Four protons and four neutrons in the 0g9/2 shell with an attraction in J = 3 pairs alone: bounds on the lowest I = 7, T = 0 level

Four protons and four neutrons occupy one j = 9/2 orbit, a finite basis of 20 states. In MeV,
H = −n₃,
where n_J counts the pairs of angular momentum J = 0, …, 9 (isospin 1 for even J, 0 for odd). The lowest level thus has as many J = 3 pairs as its quantum numbers permit. Bound E, the lowest of the 60 levels with total spin I = 7 and isospin T = 0.

Bounds are rounded outwards (lower ones down, upper ones up), and the certificate's collected terms down. Gaps and percentages come from the printed numbers.

⟨H⟩ depends only on the mean n_J ≥ 0, so minimizing it under any conditions that every state obeys bounds E from below. There are 8·7/2 = 28 pairs, so E ≥ 28·(−1) = −28. Written as a sum over pairs, T² fixes Y = n₀ + n₂ + n₄ + n₆ + n₈ at T(T + 1)/2 + 3·8·6/8 = 18. Likewise I² fixes X = 2 n₁ + 6 n₂ + 12 n₃ + 20 n₄ + 30 n₅ + 42 n₆ + 56 n₇ + 72 n₈ + 90 n₉ at I(I + 1) + 8·6·j(j + 1) = 56 + 1188 = 1244. These sum rules give −10.00, at n₃ = 10, n₆ = 86/15 and n₈ = 184/15.

The square of the rank-k multipole operator (k = 2, …, 9) can't be negative. Recoupled into pairs, it is G_k = 8 + 2 Σ R_k(J) n_J ≥ 0, with R_k(J) = −10(−1)^J{9/2 9/2 J; 9/2 9/2 k} (a 6j symbol). The isovector one (k ≥ 1) is G′_k = 24 + 2 (Σ_(J even) − 3 Σ_(J odd)) R_k(J) n_J ≥ 0. The SO(5) quasi-spin Casimir gives n₀ = [(8 − v)(18 − v)/4 + t(t + 1)]/10 at seniority v and reduced isospin t. State counting allows (v, t) = (4, 2), (4, 0), (6, 1) and (8, 0), with n₀ = 2, 7/5, 4/5 and 0, so n₀ ≤ 2.

Of these 18 inequalities the minimum violates seven. Each step imposes the violated one that raises the bound most. Only the closest runners-up are named, and bounds come from the unrounded minima.
1. G′₅ = 24 − (858 n₀ − 1014 n₁ − 247 n₂ + 1161 n₃ − 17 n₄ − 1017 n₅ + 104 n₆ + 1128 n₇ + 204 n₈ + 108 n₉)/429 is −10.3 there. Imposing G′₅ ≥ 0 gives E ≥ −8.35, at n₂ ≈ 3.06, n₃ ≈ 8.34, n₅ ≈ 1.66 and n₈ ≈ 14.94. In its place, G₄ (which was −6.3) would give −8.81, G′₈ (which was −6.4) would give −9.88 and G₃ (which was −0.023) would give −10.00.
2. G₄ = 8 + (2574 n₀ + 1534 n₁ + 39 n₂ − 1041 n₃ − 1051 n₄ − 51 n₅ + 984 n₆ + 664 n₇ − 1116 n₈ + 324 n₉)/1287 is −11.7 there. Imposing G₄ ≥ 0 gives E ≥ −7.75, at n₃ ≈ 7.75, n₅ ≈ 1.57, n₆ ≈ 8.44, n₈ ≈ 9.56 and n₉ ≈ 0.677. In its place, G₃ (which was −5.7) would give −8.14, G′₈ (which was −4.1) would give −8.27 and G′₃ (which was −1.9) would give −8.33.
3. G₆ = 8 + (858 n₀ + 130 n₁ − 416 n₂ − 160 n₃ + 328 n₄ + 104 n₅ − 365 n₆ + 247 n₇ − 75 n₈ + 9 n₉)/429 is −3.3 there. Imposing G₆ ≥ 0 gives E ≥ −7.38, at n₀ ≈ 0.589, n₁ ≈ 1.81, n₃ ≈ 7.38, n₆ ≈ 5.84, n₈ ≈ 11.57 and n₉ ≈ 0.816. In its place, G′₂ (which was −3.4) would give −7.51.
4. G₇ = 8 − (43758 n₀ − 5746 n₁ − 21216 n₂ + 11424 n₃ + 11288 n₄ − 19176 n₅ + 12597 n₆ − 4603 n₇ + 927 n₈ − 81 n₉)/21879 is −0.406 there. Imposing G₇ ≥ 0 gives E ≥ −7.32, at n₀ ≈ 0.911, n₂ ≈ 0.245, n₃ ≈ 7.31, n₅ ≈ 1.77, n₆ ≈ 6.45, n₈ ≈ 10.39 and n₉ ≈ 0.916. In its place, G′₂ (which was −12) would give −7.37.
Now all 18 hold. For a certificate, subtract the conditions with rounded multipliers, collect terms, and give all 28 pairs the lowest coefficient:
H ≥ H − 0.07197 G′₅ − 0.215 G₄ − 0.1353 G₆ − 0.2042 G₇ − 0.3929 (Y − 18) − 0.005572 (X − 1244)
≥ 7.8404 − 0.5412 n₀ − 0.5322 n₁ − 0.5411 n₂ − 0.5412 n₃ − 0.3298 n₄ − 0.5411 n₅ − 0.5412 n₆ − 0.3546 n₇ − 0.5412 n₈ − 0.5411 n₉
≥ 7.8404 − 28·0.5412 ≥ −7.32.
Leaving out one group at a time, the linear program falls to −7.70 without the even-rank G_k, to −7.55 without the G′_k and to −7.37 without the odd-rank G_k, and can spare seniority.

Trial states in this sector bound E from above. One of greatest G₂, with n_J ≈ 1.02, 1.01, 3.57, 1.67, 4.30, 1.25, 2.60, 1.40, 6.51, 4.67, gives E ≤ −1.67. The best I = 7, T = 0 vector in 1,546 determinants (0.1 s), with n_J ≈ 0.40, 0.43, 2.00, 3.41, 3.02, 1.70, 5.34, 2.01, 7.23, 2.46, gives E ≤ −3.41. The best vector's excess of 3.91 MeV over −7.32 comes from the certificate's terms (multiplier times value in the unrounded state), led by 0.2042·4.45 for G₇ (23%), 0.215·3.53 for G₄ (19%), 0.07197·9.63 for G′₅ (18%), 0.2114·3.02 for n₄ (16%) and 0.1353·3.83 for G₆ (13%).

For O of the form a†a†a† (T1) or a†a†a (T2), the three-body terms of O†O + OO† ≥ 0 cancel, which leaves 49 matrix conditions on the n_J, of size ≤ 10. Step 4 violates 30, above all T2 at rank 5/2 and isospin 1/2. That one implies 93 n₀ − 20 n₁ − 37 n₃ + 60 n₄ + 75 n₅ − 25 n₆ + 74 n₇ − 8 n₈ − 16 n₉ ≥ 0, where step 4 has −312, and this cut alone gives −6.22. With all 49, a minimum (uncertified) has n_J ≈ 0.47, 0.58, 1.17, 4.44, 1.95, 1.97, 5.58, 1.64, 8.83, 1.36.
conditions | E ≥ | gap | time
sum rules | −10.00 | 308% | <1 ms
linear program | −7.32 | 183% | 3 ms
+ T1 | −6.53 | 146% | 30 ms
+ T2 | −4.45 | 49% | 90 ms
Gaps to the upper bound are shares of the 2.14 MeV of binding below −1.27, the mean energy of all T = 0 states. So −4.45 ≤ E ≤ −3.41 MeV, with the lower bound from the T2 row, whose own certificate isn't printed.

Nearby spins have these numbers of levels, two lower bounds and upper bound.
I | levels | linear program | + T1, T2 | E ≤
3 | 39 | −7.56 | −4.71 | −3.46
4 | 62 | −7.52 | −4.67 | −3.87
5 | 54 | −7.46 | −4.61 | −3.29
6 | 72 | −7.39 | −4.53 | −3.41
7 | 60 | −7.32 | −4.45 | −3.41
8 | 70 | −7.23 | −4.35 | −3.51
9 | 57 | −7.11 | −4.24 | −3.19
10 | 61 | −6.97 | −4.11 | −3.14
The lowest T = 0 level lies at or below −3.87. Run on all 24 possible spins, listed or not, the linear program leaves I ≤ 20 for it, the least bound among the rest being −3.76 at I = 21. Adding T1 and T2 leaves I ≤ 11, the least bound among the rest being −3.82 at I = 12.